The two lowest ¹D levels of O⁶⁺, with all forces screened at κ = 0.3

Two electrons move in continuous space around a fixed nucleus of charge 8. In atomic units,
H = p₁²/2 + p₂²/2 − 8exp(−0.3r₁)/r₁ − 8exp(−0.3r₂)/r₂ + exp(−0.3r₁₂)/r₁₂.
The ¹D sector has L = 2, even parity and symmetry in the positions of 1 and 2. Its continuum starts at E∞, the screened 1s energy of O⁷⁺. Enclose its lowest levels E₁ ≤ E₂, relative to the binding energies Bₖ = E∞ − Eₖ, taking the bound on E₃ from a homotopy.

Bounds and the final ranges are rounded outwards (lower ends down, upper ends up), but Ritz values along the path to the nearest. Gaps, shortfalls and margins come from the printed numbers, unless stated otherwise.

The start. Dropping exp(−0.3r₁₂)/r₁₂ leaves H(0), two electrons in −8exp(−0.3r)/r. Counting nodes in interval arithmetic gives −29.665893773 ≤ E∞ ≤ −29.665893772. Every other orbital lies above −5.9, and twice that exceeds E∞, so below E∞ one electron stays in 1s. Screening raises a level by between 0 and 2.4:
orbital | Coulomb | screened ≥ | Coulomb + 2.4
3d | −3.5556 | −1.5762 | −1.1556
4d | −2.0000 | −0.3657 | 0.4000
5d | −1.2800 | −0.0191 | 1.1200
There is no 6d level below −0.006.
Adding E∞, the lowest ¹D levels of H(0) are at least −31.2421 (1s3d), −30.0316 (1s4d), −29.6850 (1s5d) and −29.6719 (all the rest).

The homotopy. H(t) = H(0) + t exp(−0.3r₁₂)/r₁₂ increases with t, so a lower bound on a level holds for all later t. Each step picks a t at which level j is still under the known bound ρ on level j + 1, and bounds level j by Temple's inequality, Eⱼ ≥ ⟨H⟩ − σ²/(ρ − ⟨H⟩), for a function of 120 terms with variance σ². It starts from H(0)'s level 4, and rounds each bound down:
t | known | ⟨H(t)⟩ | σ² | new
0.23 | E₄ ≥ −29.6719 | −29.67493 | 8.91e-6 | E₃ ≥ −29.6779
So the index falls from 4 to 3.

The lowest Ritz values along the path, in the homotopy's space of 120 terms, with – for those above E∞:
t | E₁ | E₂ | E₃
0 | −31.2419 | −30.0315 | −29.6850
0.25 | −31.0967 | −29.9797 | −29.6742
0.5 | −30.9586 | −29.9317 | −29.6660
0.75 | −30.8274 | −29.8875 | –
1 | −30.7031 | −29.8470 | –

Temple and Lehmann. Take the bound on E₃ as ρ = −29.6779. No level lies between E₂ and ρ, so (H − E₂)(H + 29.6779) ≥ 0. Any ψ with ⟨H⟩ < −29.6779 and variance σ² then gives E₂ ≥ ⟨H⟩ − σ²/(−29.6779 − ⟨H⟩). Temple's bound uses the second Rayleigh–Ritz function, and Lehmann's the function that maximizes the right-hand side, among
ψ = [w₂²P(Ω) + w₁w₂P(Ω − 2) + w₁²P(Ω − 4)] exp(−8r₁ − 1.8r₂) + [w₂²P(Ω − 2) + w₁w₂P(Ω − 3)] exp(−8r₁ − 8r₂) + (1 ↔ 2),
where wⱼ = xⱼ + iyⱼ, and each P(n) is any polynomial of degree n in r₁, r₂, r₁₂ (absent for n < 0). The table gives the Ritz upper bound, that function's variance, the two lower bounds, and the gap from Lehmann to Ritz.
Ω | terms | Ritz | σ² | Temple | Lehmann | gap/B₂ | seconds
1 | 4 | −29.759 | 0.0763 | −30.70 | −30.66 | 5.0 | 0.08
2 | 12 | −29.820 | 0.0709 | −30.32 | −30.01 | 1.0 | 0.3
3 | 29 | −29.841 | 0.0239 | −29.99 | −29.872 | 0.17 | 0.7
4 | 59 | −29.84593 | 0.007744 | −29.893 | −29.8505 | 0.025 | 2
5 | 107 | −29.84683 | 0.00195 | −29.859 | −29.84752 | 0.0038 | 4
6 | 177 | −29.84700 | 4.52e-4 | −29.8497 | −29.84712 | 6.6e-4 | 8
At Ω = 2, by the unrounded values, Lehmann gives up about 0.0063 in ⟨H⟩ to cut σ² from 0.0709 to 0.0266. Interval arithmetic certifies −29.84712 ≤ E₂ ≤ −29.84700, and the upper bound gives the scale B₂ ≈ 0.1811.

A certificate of 9 terms:
ψ = (1 − 0.63r₂ + 0.17r₂² − 0.012r₁r₂ + 0.014r₁r₁₂ − 0.058r₂³ − 0.0011r₁r₁₂²) w₂² exp(−8r₁ − 1.8r₂) + (−1.6r₂ + 0.82r₁₂) w₂² exp(−8r₁ − 8r₂) + (1 ↔ 2)
has ⟨H⟩ ≈ −29.8395 and σ² ≈ 0.00845. Subtracting 0.00845/0.1616 gives E₂ ≥ −29.892, which is 0.25 B₂ short of the upper bound. Refitting without each term in turn, with unrounded coefficients, multiplies the shortfall by 10, 3.3, 1.5, 1.1, 1.1, 2.9, 1.1, 1.2, 1.5.

Where the slack in E₂ is. By quadrature, each range of the larger distance holds these shares of the Ritz function's probability and variance:
max(r₁, r₂) | probability at Ω = 5 | σ² at Ω = 2 | σ² at Ω = 5
below 0.06 | < 0.1% | < 0.1% | 1.1%
0.06 to 0.5 | 0.3% | 50.4% | 74.3%
0.5 to 4 | 53.6% | 40.5% | 18.5%
4 to 10 | 46.1% | 9.1% | 5.6%
above 10 | < 0.1% | < 0.1% | 0.5%

Level 1. The lower bound on E₂, rounded down, now serves as ρ = −29.848, with
ψ = [w₂²P(Ω) + w₁w₂P(Ω − 2) + w₁²P(Ω − 4)] exp(−8r₁ − 3r₂) + [w₂²P(Ω − 2) + w₁w₂P(Ω − 3)] exp(−8r₁ − 8r₂) + (1 ↔ 2).
Ω | terms | Ritz | σ² | Temple | Lehmann | gap/B₁ | seconds
0 | 1 | −30.386 | 1.08 | −32.4 | −32.4 | 1.9 | 0.04
1 | 4 | −30.658 | 0.204 | −30.91 | −30.79 | 0.13 | 0.08
2 | 12 | −30.6978 | 0.0599 | −30.769 | −30.717 | 0.019 | 0.3
3 | 29 | −30.7026 | 0.00893 | −30.714 | −30.7053 | 0.0026 | 0.7
4 | 59 | −30.70307 | 0.00102 | −30.7043 | −30.70334 | 2.6e-4 | 1
5 | 107 | −30.703108 | 9.08e-5 | −30.70322 | −30.703132 | 2.3e-5 | 3
6 | 177 | −30.70311078 | 8.15e-6 | −30.7031204 | −30.7031129 | 2.0e-6 | 7
At Ω = 2, by the unrounded values, Lehmann gives up about 0.0064 in ⟨H⟩ to cut σ² from 0.0599 to 0.0211. So −30.7031129 ≤ E₁ ≤ −30.70311078, and the upper bound gives the scale B₁ ≈ 1.037.

A certificate of 8 terms:
ψ = (1 + 1.1r₂ − 0.4r₁r₂ + 0.4r₁r₁₂ + 0.25r₂³ + 0.16r₁r₂r₁₂ − 0.16r₁r₁₂²) w₂² exp(−8r₁ − 3r₂) + (0.73r₁₂) w₂² exp(−8r₁ − 8r₂) + (1 ↔ 2)
has ⟨H⟩ ≈ −30.69979 and σ² ≈ 0.0101. Subtracting 0.0101/0.85179 gives E₁ ≥ −30.7117, which is 0.0083 B₁ short of the upper bound. Refitted without each term in turn, the shortfall grows by factors of 27, 14, 1.8, 1.8, 6.7, 1.2, 1.2, 1.6.

Uncertified moments of three trial functions for E₁, where a cusp is the mean logarithmic slope of ψ at contact:
function | Ritz, Ω = 2 | Lehmann, Ω = 2 | Ritz, Ω = 6
⟨r₁⟩ = ⟨r₂⟩ | 0.8881 | 0.8529 | 0.9103
⟨r₁₂⟩ | 1.601 | 1.531 | 1.645
⟨1/r₁₂⟩ | 0.7326 | 0.7621 | 0.7213
cusp in r₁ (Kato's value: −8) | −7.995 | −7.999 | −8.000

What the starting level buys:
start at t = 0 | steps in t | E₃ ≥ | margin over E₂'s upper bound, in B₂
E₃ ≥ −29.685 | none | −29.685 | 0.89
E₄ ≥ −29.6719 | 0.23 | −29.6779 | 0.93

What follows. One unit of energy is about 27.211 eV, and the approximate values come from the lower ends. The last 2 columns show how far each lower bound falls short of the best upper one, divided by that level's scale.
k | Bₖ | ≈ Bₖ in eV | H(0) | Lehmann
1 | 1.03721700 to 1.03721913 | 28.2 | 0.52 | 2.0e-6
2 | 0.18110 to 0.18123 | 4.93 | 1.0 | 6.6e-4
Any third ¹D level is bound by at most 0.013.